One electron on the bare nuclei of CH₂ClNO₂ (SMILES O=[N+]([O-])CCl)

The 7 nuclei of CH₂ClNO₂ are fixed by this idealized Z-matrix, in bohr and degrees:
O1
N2 O1 2.34
O3 N2 2.34 O1 125.4
C4 N2 2.83 O1 117.3 O3 −178
Cl5 C4 3.34 N2 106.3 O1 −91
H6 C4 2.06 N2 108.7 O1 28
H7 C4 2.06 N2 108.7 O1 150
One nonrelativistic electron in ℝ³ has H = −½Δ − Σ Zᵢ/rᵢ in atomic units. We enclose the deepest levels of this ion, CH₂ClNO₂⁴⁷⁺.

Bounds are rounded outwards (lower ones down, upper ones up). Percentages come from the printed numbers.

Near a nucleus Z, the other 6 attract by Φ + U₁ + U₂ + …, where the multipole Uₗ has the angular mean square (Mₗrˡ)²/(2l+1), so M₁ is the field. Its 1s level should be near e = −Z²/2 − Φ. Distances are shown rounded, but all sums use them unrounded.
Cl5: Φ = 8/6.19 + 7/4.95 + 8/6.18 + 6/3.34 + 2×1/4.50 ≈ 6.243, so e ≈ −150.743. The fields, 0.54 from C4, 0.29 from N2, 0.21 from O3, 0.21 from O1 and 2 more, combine to M₁ = 1.23; M₂ = 0.247 and M₃ = 0.054.

Cutting space into disjoint balls and their exterior, with Neumann conditions, lowers every level. For a nucleus alone in a ball of radius d, the slopes of hydrogen's regular s and p solutions at Zd give floors, in units of Z²: Cl (d = 0.9) has its first two levels above −0.501×289 and −0.126×289; O (d = 0.6) has no level under −0.509×64; N (d = 0.6) has no level under −0.522×49; C (d = 0.7) has no level under −0.522×36; H (d = 0.5) has no level under −3.056. In Cl5's ball the others attract by at most Σ Z/(distance − 0.9) ≈ 8/5.29 + 7/4.05 + 8/5.28 + 6/2.44 + 2×1/3.60, which rounds up to 7.8. The exterior's potential is harmonic, so it is lowest on some ball's surface. For each ball, here are that attraction, the floors under its first two levels, and the floor under the potential on its surface.
ball | others | first | second | surface
O1, O3 | 11.4 | −44.0 | – | −24.8
N2 | 16.4 | −42.0 | – | −28.1
C4 | 15.5 | −34.3 | – | −24.1
Cl5 | 7.8 | −152.6 | −44.3 | −26.7
H6 (the worst H) | 13.9 | −17.0 | – | −15.9
So at most one level lies under ρ = −44.3, set by Cl5's second level, and the ground energy is at least −152.6, against −1152 for the united atom. The balls tried give no ρ a full hartree above the 1s levels of C, N and O, so those aren't enclosed.

With that count, Temple's lower bound lies about σ²/(−44.3 − e) under the energy of a trial function with variance σ². A plain 1s has σ² ≈ M₁²/Z² + 9M₂²/2Z⁴ + 45M₃²/Z⁶. The factor 1 + Σ Uₗ(1/(lZ²) + r/((l+1)Z)), over l ≤ L, cancels those multipoles and gains about 9M₁²/4Z⁴ + 15M₂²/2Z⁶ + 525M₃²/8Z⁸.
Cl5: σ² ≈ 1.23²/289 + 0.247²/18560 + 0.054²/536390 ≈ 0.0052, and with every remainder bounded it is at most 0.0053, costing 0.0053/106 = 5.0×10⁻⁵. Polarizing gains 4.1×10⁻⁵ + 1.9×10⁻⁸ + 2.7×10⁻¹¹, and leaves σ² ≤ 3.6×10⁻⁶, 1.9×10⁻⁸, 1.3×10⁻⁸ for L = 1, 2, 3.

Temple's and Ritz's bounds take 80 ms of interval arithmetic. The table has the level's enclosure without polarization, its widths before rounding as L grows, and the best enclosure.
level | near | L=0 | widths at L=1, 2, 3 | best | width/Φ
1 | Cl5 | [−150.743547, −150.743497] | 3×10⁻⁸, 2×10⁻¹⁰, 1×10⁻¹⁰ | [−150.743537955, −150.743537953] | 3×10⁻⁸%

To more digits Cl5's e is in [−150.7434971, −150.7434970], so level 1 lies between 4.08×10⁻⁵ and 4.10×10⁻⁵ below it. The balls' −152.6 was 1.2% too low.